The 5gσ level of NaF¹⁹⁺ at R = 3 bohr

An electron in ℝ³ has H = −½Δ − 11/r_A − 9/r_B in atomic units, with A and B fixed 3 apart. In ξ = (r_A+r_B)/3 and η = (r_B−r_A)/3, 5gσ has axial angular momentum m = 0, no node in ξ and 4 nodes in η. We enclose the 5gσ eigenvalue E.

Bounds are rounded outwards (lower ones down, upper ones up). Gaps and percentages come from the printed numbers, unless stated otherwise.

At R = 0 the level is the 5g state of charge 20, at −8. 1sσ, 2pσ, 3dσ, 4fσ and 5gσ never cross, so at large R they end at −121/2 (n = 1 on A), −81/2 (n = 1 on B), −121/8 (n = 2 on A), −81/8 (n = 2 on B) and −121/18 (n = 3 on A), 5gσ with parabolic numbers n₁ = 0, n₂ = 2. The multipole series −121/18 − 9/R − 81/(11R²) − 648/(121R³) estimates −10.74, without proof.

With E = −(2/9)p², 2r_Ar_B(H−E) splits into
X = −∂(ξ²−1)∂ + p²(ξ²−1) − 60ξ on ξ > 1 and Y = −∂(1−η²)∂ + p²(1−η²) − 6η on |η| < 1.
Let α be X's lowest eigenvalue, and β Y's fifth. Both grow with p, and they cancel at the p of 5gσ. So any p and λ with α ≥ λ ≥ −β prove E ≥ −(2/9)p², and the reverse inequalities prove the reverse.

For a lower bound take p = 7.1 and λ = −49.7, and put ν = 60/2p = 300/71 and x = 14.2(ξ−1). Expand in Laguerre functions, f = e^(−x/2) Σ cₖLₖ(x). X is the diagonal 28.4(k+1/2) − ν(ν−1) − 60, plus D†D with D = x d/dx + x/2 − 229/71. D†D is a sum of squares that link neighbouring k. Dropping the squares that reach k ≥ 2 can only lower X + 49.7. It leaves a diagonal tail ≥ 47.0 and this form, exact in the proof and rounded here:
−9.728c₀² + 18.67c₁² + (3.225c₀ + c₁)².
Gaussian elimination, here and below on the exact form, gives the pivots 0.675 (c₀), 4.25 (c₁). Each negative one counts an eigenvalue under λ, and with no negative pivot, α ≥ −49.7.

On series Σ (2l+1)uₗPₗ(η) of Legendre polynomials, Y − 49.7 has the form Σ [(2l+1)(l²+l−55.7)uₗ² + 6(l+1)(uₗ−uₗ₊₁)² + 50.41(l+1)(l+2)(uₗ−uₗ₊₂)²/(2l+3)]. Dropping the squares that reach l ≥ 10 leaves a tail ≥ 54.3 and this symmetric 10×10 band matrix:
l | diagonal | to l+1 | to l+2 | pivot
0 | −16.09 | −6 | −33.61 | −16.1
1 | −82.61 | −12 | −60.49 | −80.4
2 | −98.48 | −18 | −86.42 | −28.3
3 | −91.39 | −24 | −112.0 | −33.9
4 | −43.40 | −30 | −137.5 | 251
5 | 58.19 | −36 | −162.9 | 354
6 | 225.6 | −42 | −188.2 | 116
7 | 470.9 | −48 | −213.5 | 321
8 | 567.3 | −54 | – | 138
9 | 919.2 | – | – | 526
With 4 negative pivots, β ≥ 49.7 and E ≥ −(2/9)(7.1)² ≥ −11.21.

For an upper bound keep every square, but set the coefficients with k ≥ 2 or l ≥ 10 to zero, which can only raise α and β. At p = 7, λ = −49.5 and ν = 30/7, X + 49.5 gives
−10.58c₀² + 17.42c₁² + (3.286c₀ + c₁)² + (2.286c₁)²,
which is about −3.8 at (c₀, c₁) = (5, −1), so α < −49.5. Y − 49.5 gives Σ [(2l+1)(l²+l−55.5)uₗ² + 6(l+1)(uₗ−uₗ₊₁)² + 49(l+1)(l+2)(uₗ−uₗ₊₂)²/(2l+3)]:
l | diagonal | to l+1 | to l+2 | pivot
0 | −16.83 | −6 | −32.67 | −16.8
1 | −83.7 | −12 | −58.8 | −81.6
2 | −100.8 | −18 | −84 | −37.4
3 | −94.81 | −24 | −108.9 | −44.0
4 | −47.86 | −30 | −133.6 | 146
5 | 52.70 | −36 | −158.3 | 289
6 | 219.1 | −42 | −182.9 | 63.0
7 | 463.3 | −48 | −207.5 | 230
8 | 797.5 | −54 | – | −199
9 | 1234 | – | – | 1659
With 5 negative pivots, β < 49.5 and E < −10.88.

Keeping N Laguerre and L Legendre terms, and tuning p, gives these bounds on E. The spreads are the distances between the two bounds on α, and on β, at the true p.
N | L | α spread | β spread | lower | upper | gap/(−E) | time
0 | 0 | – | – | −120 | none | – | 6 ms
2 | 6 | 0.1 | 19 | −17.6 | −9.9 | 70% | 9 ms
2 | 8 | 0.1 | 4 | −11.79 | −10.83 | 8.7% | 10 ms
2 | 10 | 0.1 | 0.3 | −11.11 | −10.99 | 1.1% | 8 ms
3 | 12 | 0.0002 | 0.007 | −11.0063 | −11.0044 | 0.017% | 9 ms
3 | 14 | 0.0002 | 7×10⁻⁵ | −11.004619 | −11.004544 | 0.00068% | 10 ms
4 | 16 | 2×10⁻⁸ | 3×10⁻⁷ | −11.004551497 | −11.004551412 | 7.7×10⁻⁷% | 10 ms
The first row, with no squares, solves 2p + 30/p − 900/p² = 46. With long cuts but one whole group of squares omitted, the bound is −90.1 without p²(1−η²) (719% too low), −13.1 without D†D (19% too low) and −12.3 without 6(1−η) (12% too low). The estimate −10.74 was 2.4% too high.

Uncertified, the eigenfunctions of X and Y for 5gσ have ⟨ξ⟩ = 1.093, ⟨ξ²⟩ = 1.204, ⟨η⟩ = 0.288 and ⟨η²⟩ = 0.299. So ⟨1/r_A⟩ = (2/3)(1.093 + 0.288)/(1.204 − 0.299) = 1.02, ⟨1/r_B⟩ = (2/3)(1.093 − 0.288)/(1.204 − 0.299) = 0.593. Their unrounded values give ⟨−½Δ⟩ = 5.53 and, by the virial theorem, dE/dR = 1.8.

Changing the number of η nodes from 4, cuts that reach a gap of 0.01% before rounding give:
level | ξ, η nodes | p | N | L | E
1sσ | 0, 0 | 17 | 2 | 16 | [−63.502, −63.499]
2pσ | 0, 1 | 14 | 2 | 14 | [−44.170, −44.166]
3dσ | 0, 2 | 9.1 | 3 | 14 | [−18.425, −18.424]
4fσ | 0, 3 | 8.0 | 3 | 12 | [−14.271, −14.269]
5gσ | 0, 4 | 7.0 | 3 | 13 | [−11.005, −11.004]
6hσ | 0, 5 | 6.3 | 3 | 13 | [−8.8954, −8.8947]